Order of two Bloch levels at Γ in a rectangular lattice with plane group p2gg

A particle in the infinite continuum has H = −∇² + V, with

V = 0.6 C₁ − 0.3 C₂
C₁ = cos x cos y
C₂ = sin x sin 2y

The coordinates are the phases bᵢ·r of the cell's reciprocal basis, so ∇² = ∂x² + 0.5∂y², with energies in units of ħ²b₁²/2m. Reciprocal vectors G = (h, j) have integer entries, and |G|² = h² + 0.5j².

At Bloch vector k = (0, 0), sector A is even under (x, y) → (−x, −y), and odd under (−x + π, y + π). Sector B is even under (x + π, −y + π), and odd under (−x + π, y + π). Bound their lowest levels, E_A and E_B, and Δ = E_B − E_A.

Bounds are rounded outwards (lower ones down, upper ones up). Percentages and bounds on Δ come from the printed numbers.

Term by term V ≥ −(0.6×1 + 0.3×1) = −0.9, and subdividing the cell proves V ≥ v = −0.601.

Sector A has symmetrized waves of kinetic energy 0.5, 1, 1.5, …, of which seven are needed.

function | kinetic energy t | mean square
f₁ = cos y | 0.5 | 1/2
f₂ = cos x | 1 | 1/2
f₃ = sin x sin y | 1.5 | 1/4
f₄ = cos x cos 2y | 3 | 1/4
f₅ = cos 2x cos y | 4.5 | 1/4
f₆ = sin x sin 3y | 5.5 | 1/4
f₇ = sin 2x sin 2y | 6 | 1/4

C₁f₁ = (1/2) f₂ + (1/2) f₄
C₂f₁ = (1/2) f₃ + (1/2) f₆
Vf₁ = 0.3 f₂ − 0.15 f₃ + 0.3 f₄ − 0.15 f₆
C₁f₂ = (1/2) f₁ + (1/2) f₅
C₂f₂ = (1/2) f₇
Vf₂ = 0.3 f₁ + 0.3 f₅ − 0.15 f₇

So f₁ has energy θ = 0.5, and squared couplings (after normalization) w₂ = 0.3² = 0.09, w₃ = 0.15²/2 = 0.01125, w₄ = 0.3²/2 = 0.045 and w₆ = 0.15²/2 = 0.01125. Orthogonal to f₁ and f₂, H ≥ t + v ≥ 1.5 − 0.601 = 0.899. So E = 0.32 is a lower bound if the Schur complement of H − E on f₁ and f₂ is nonnegative. Each other function lowers that by at most the product of its couplings over t + v − E, which leaves 1/2 × [[a, b], [b, c]], with
a = 0.18 − 0.01125/0.579 − 0.045/2.079 − 0.01125/4.579 ≥ 0.1364
c = 0.68 − 0.045/3.579 − 0.01125/5.079 ≥ 0.6652
b = 0.3
As a > 0 and ac ≥ b², E_A ≥ 0.32. From above, f₁ + u f₂ has energy (0.5 + 0.6 u + u²)/(1 + u²), and u = −0.47 gives E_A ≤ 0.360.

Sector B starts at t = 0.5, 1.5, 3, …, of which nine are needed.

function | t | mean square
g₁ = sin y | 0.5 | 1/2
g₂ = sin x cos y | 1.5 | 1/4
g₃ = cos x sin 2y | 3 | 1/4
g₄ = sin 2x | 4 | 1/2
g₅ = cos 2x sin y | 4.5 | 1/4
g₆ = sin 3y | 4.5 | 1/2
g₇ = sin x cos 3y | 5.5 | 1/4
g₈ = cos 2x sin 3y | 8.5 | 1/4
g₉ = sin 2x cos 4y | 12 | 1/4

C₁g₁ = (1/2) g₃
C₂g₁ = (1/2) g₂ − (1/2) g₇
Vg₁ = −0.15 g₂ + 0.3 g₃ + 0.15 g₇
C₁g₃ = (1/4) g₁ + (1/4) g₅ + (1/4) g₆ + (1/4) g₈
C₂g₃ = (1/4) g₄ − (1/4) g₉
Vg₃ = 0.15 g₁ − 0.075 g₄ + 0.15 g₅ + 0.15 g₆ + 0.15 g₈ + 0.075 g₉

Here θ = 0.5, and w₂ = 0.15²/2 = 0.01125, w₃ = 0.3²/2 = 0.045 and w₇ = 0.15²/2 = 0.01125. Keeping g₁ and g₃, with E = 0.4543 below 1.5 − 0.601:
a = 0.0457 − 0.01125/0.4447 − 0.01125/4.4447 ≥ 0.01787
c = 1.27285 − 0.005625/2.9447 − 0.03375/3.4447 − 0.01125/7.4447 − 0.0028125/10.9447 ≥ 1.25937
b = 0.15
As a > 0 and ac ≥ b², E_B ≥ 0.4543. From above, g₁ + u g₃ has energy (0.5 + 0.3 u + 1.5 u²)/(1 + 0.5 u²), and u = −0.12 gives E_B ≤ 0.4822.

So far 0.0943 ≤ Δ ≤ 0.1622, which already puts A lower. Now let P project on a sector's n functions of least kinetic energy, listed above or not. Ritz's upper bound ignores the rest. Schur's lower bound keeps the couplings to them, but lowers V to −0.601 among them. Aronszajn's lowers W = V + 0.601 ≥ 0 to WP(PWP)⁻¹PW, and also bounds the second level, which Temple's inequality needs.

sector | n | Ritz (upper) | Schur | Aronszajn | Temple | (upper − best lower)/splitting | time
A | 1 | 0.50 | 0.12 | 0.21 | −0.17 | 214% | 4 ms
A | 3 | 0.352 | 0.329 | 0.330 | 0.277 | 16% | 3 ms
A | 7 | 0.33379 | 0.33305 | 0.33307 | 0.32888 | 0.53% | 3 ms
A | 17 | 0.33312882 | 0.33312861 | 0.33312861 | 0.33312474 | 0.00016% | 4 ms
B | 1 | 0.500 | 0.449 | 0.453 | 0.345 | 35% | 3 ms
B | 3 | 0.4713 | 0.4681 | 0.4682 | 0.4582 | 2.3% | 3 ms
B | 7 | 0.468598 | 0.468552 | 0.468553 | 0.468317 | 0.033% | 3 ms
B | 16 | 0.46855668 | 0.46855650 | 0.46855651 | 0.46855411 | 0.00013% | 4 ms

Hence 0.13542769 ≤ Δ ≤ 0.13542807, and A is lower. Among all the levels at this k (uncertified), E_A is band 2 and E_B is band 3.

First-order perturbation theory gives Δ = 0, missing the splitting. Second order gives 0.5 − 0.09/0.5 − 0.01125/1 − 0.045/2.5 − 0.01125/5 ≈ 0.288500 for A, which is provably too low, by about 33% of |Δ|. For B it gives 0.5 − 0.01125/1 − 0.045/2.5 − 0.01125/5 ≈ 0.468500, which is provably too low, by about 0.042% of |Δ|.

Against E_A ≈ 0.3331286 (from a more precise calculation), at n = 7 the Ritz value, 0.3337873, is 0.0006587 too high and the Schur bound, 0.3330525, is 0.0000761 too low. The omitted part of the state has mean kinetic energy 6.1 and mean potential −0.01 (uncertified), where the bound assumes −0.601. Giving every omitted function the least of their kinetic energies, 6, makes the Schur bound 0.3330220, which multiplies its error by 1.4. Using the floor −0.9 instead makes the Schur bound 0.3330073, which multiplies its error by 1.6.